Uncertainty principles compared for a quartic potential in four dimensions

(a) A particle in four dimensions has H = −∇² + V with V = 9r⁴ + 9r³ + 9r (ħ²/2m = 1). E₀ is its lowest energy with angular momentum ℓ = 1. Find which inequalities for the kinetic energy T bound E₀, and how well.
(b) As in (a), with ℓ = 2.

Bounds are rounded outwards (lower ones down, upper ones up). Gaps and percentages come from the rounded numbers as printed.

(a) Writing ψ = rYf(r), with Y a spherical harmonic, makes f a radial function in 6 dimensions, with ∇²f = f″ + 5f′/r and weight r⁵.

The radial field r^q has divergence (q + 5)r^(q − 1), so Cauchy–Schwarz gives 4T⟨r^(2q)⟩ ≥ (q + 5)²⟨r^(q − 1)⟩². The power means ⟨r^k⟩^(1/k) grow with k.

Hardy, q = −1. T ≥ 4⟨1/r²⟩, so H ≥ U = 9r⁴ + 9r³ + 9r + 4/r², and
  r²(U − 19) = 9r⁶ + 9r⁵ + 9r³ − 19r² + 4 = (r − 2/3)²(9r⁴ + 21r³ + 24r² + 95r/3 + 32/9) + 9(r − 14/27)² ≥ 0
gives E₀ ≥ 19.

Coulomb, q = 0. With s = 1/⟨1/r⟩, T ≥ 25/(4s²), while ⟨r⁴⟩ ≥ s⁴, ⟨r³⟩ ≥ s³ and ⟨r⟩ ≥ s. So ⟨H⟩ ≥ F = 9s⁴ + 9s³ + 9s + 25/(4s²), and
  s²(F − 24) = 9s⁶ + 9s⁵ + 9s³ − 24s² + 25/4 = (s − 7/10)²(9s⁴ + 108s³/5 + 2583s²/100 + 17289s/500 + 4501/400) + (1/2)(s − 6/5)² + 257s/25000 + 651/40000 ≥ 0
gives E₀ ≥ 24.

Intermediate, q = 1/2. With s = ⟨r⟩, ⟨1/√r⟩² ≥ 1/s and T ≥ 121/(16s²), while ⟨r⁴⟩ ≥ s⁴, ⟨r³⟩ ≥ s³ and ⟨r⟩ = s. So ⟨H⟩ ≥ F = 9s⁴ + 9s³ + 9s + 121/(16s²), and
  s²(F − 53/2) = 9s⁶ + 9s⁵ + 9s³ − 53s²/2 + 121/16 = s(s − 3/4)²(9s³ + 45s²/2 + 459s/16 + 315/8) + (4205/256)(s − 567/841)² + 20731/215296 ≥ 0
gives E₀ ≥ 53/2 = 26.5.

Heisenberg, q = 1. With s = √⟨r²⟩, T ≥ 9/s². But ⟨r⟩ ≤ s points the wrong way for 9r, so the minimum of 9s⁴ + 9s³ + 9s + 9/s², about 29.37, is not shown to be a bound.

Upper bound. The mean energy of any trial state is at least E₀. The state f = e^(−a²r²/2) has ⟨rⁿ⁺²⟩/⟨rⁿ⟩ = (n + 6)/(2a²) and ⟨r⟩ = 15√π/(16a), and kinetic energy 3a². So ⟨H⟩ = 3a² + 108/a⁴ + 945√π/(32a³) + 135√π/(16a), which has a minimum near a = 2.34, and a = 7/3 gives E₀ ≤ 49/3 + 8748/2401 + 3645√π/1568 + 405√π/112 < 30.51.

So 26.50 ≤ E₀ ≤ 30.51, a gap of 13% of the height above the bottom of the well. Numerically (uncertified) E₀ ≈ 30.446. On the same scale the lower bounds 19.00, 24.00 and 26.50 miss it by 38%, 21% and 13%, and the upper by 0.21%.

(b) Writing ψ = r²Yf(r), with Y a spherical harmonic, makes f a radial function in 8 dimensions, with ∇²f = f″ + 7f′/r and weight r⁷.

The radial field r^q has divergence (q + 7)r^(q − 1), so Cauchy–Schwarz gives 4T⟨r^(2q)⟩ ≥ (q + 7)²⟨r^(q − 1)⟩².

Hardy, q = −1. T ≥ 9⟨1/r²⟩, so H ≥ U = 9r⁴ + 9r³ + 9r + 9/r², and
  r²(U − 29) = 9r⁶ + 9r⁵ + 9r³ − 29r² + 9 = r(r − 3/4)²(9r³ + 45r²/2 + 459r/16 + 315/8) + (3565/256)(r − 4/5)² + 17r/128 + 7/80 ≥ 0
gives E₀ ≥ 29.

Coulomb, q = 0. With s = 1/⟨1/r⟩, T ≥ 49/(4s²), while ⟨r⁴⟩ ≥ s⁴, ⟨r³⟩ ≥ s³ and ⟨r⟩ ≥ s. So ⟨H⟩ ≥ F = 9s⁴ + 9s³ + 9s + 49/(4s²), and
  s²(F − 69/2) = 9s⁶ + 9s⁵ + 9s³ − 69s²/2 + 49/4 = (s − 4/5)²(9s⁴ + 117s³/5 + 792s²/25 + 5589s/125 + 191/250) + 16(s − 21401/25000)² + 353206/9765625 ≥ 0
gives E₀ ≥ 69/2 = 34.5.

Intermediate, q = 1/2. With s = ⟨r⟩, ⟨1/√r⟩² ≥ 1/s and T ≥ 225/(16s²), while ⟨r⁴⟩ ≥ s⁴, ⟨r³⟩ ≥ s³ and ⟨r⟩ = s. So ⟨H⟩ ≥ F = 9s⁴ + 9s³ + 9s + 225/(16s²), and
  s²(F − 149/4) = 9s⁶ + 9s⁵ + 9s³ − 149s²/4 + 225/16 = (s − 5/6)²(9s⁴ + 24s³ + 135s²/4 + 583s/12 + 81/4) + 5s²/144 + 5s/432 ≥ 0
gives E₀ ≥ 149/4 = 37.25.

Heisenberg, q = 1. With s = √⟨r²⟩, T ≥ 16/s². But ⟨r⟩ ≤ s points the wrong way for 9r, so the minimum of 9s⁴ + 9s³ + 9s + 16/s², about 40.02, is not shown to be a bound.

Upper bound. The state f = e^(−a²r²/2) has ⟨rⁿ⁺²⟩/⟨rⁿ⟩ = (n + 8)/(2a²) and ⟨r⟩ = 35√π/(32a), and kinetic energy 4a². So ⟨H⟩ = 4a² + 180/a⁴ + 2835√π/(64a³) + 315√π/(32a), which has a minimum near a = 2.40, and a = 12/5 gives E₀ ≤ 576/25 + 3125/576 + 13125√π/4096 + 525√π/128 < 41.42.

So 37.25 ≤ E₀ ≤ 41.42, a gap of 10% of the height above the bottom of the well. Numerically (uncertified) E₀ ≈ 41.334. On the same scale the lower bounds 29.00, 34.50 and 37.25 miss it by 30%, 17% and 9.9%, and the upper by 0.21%.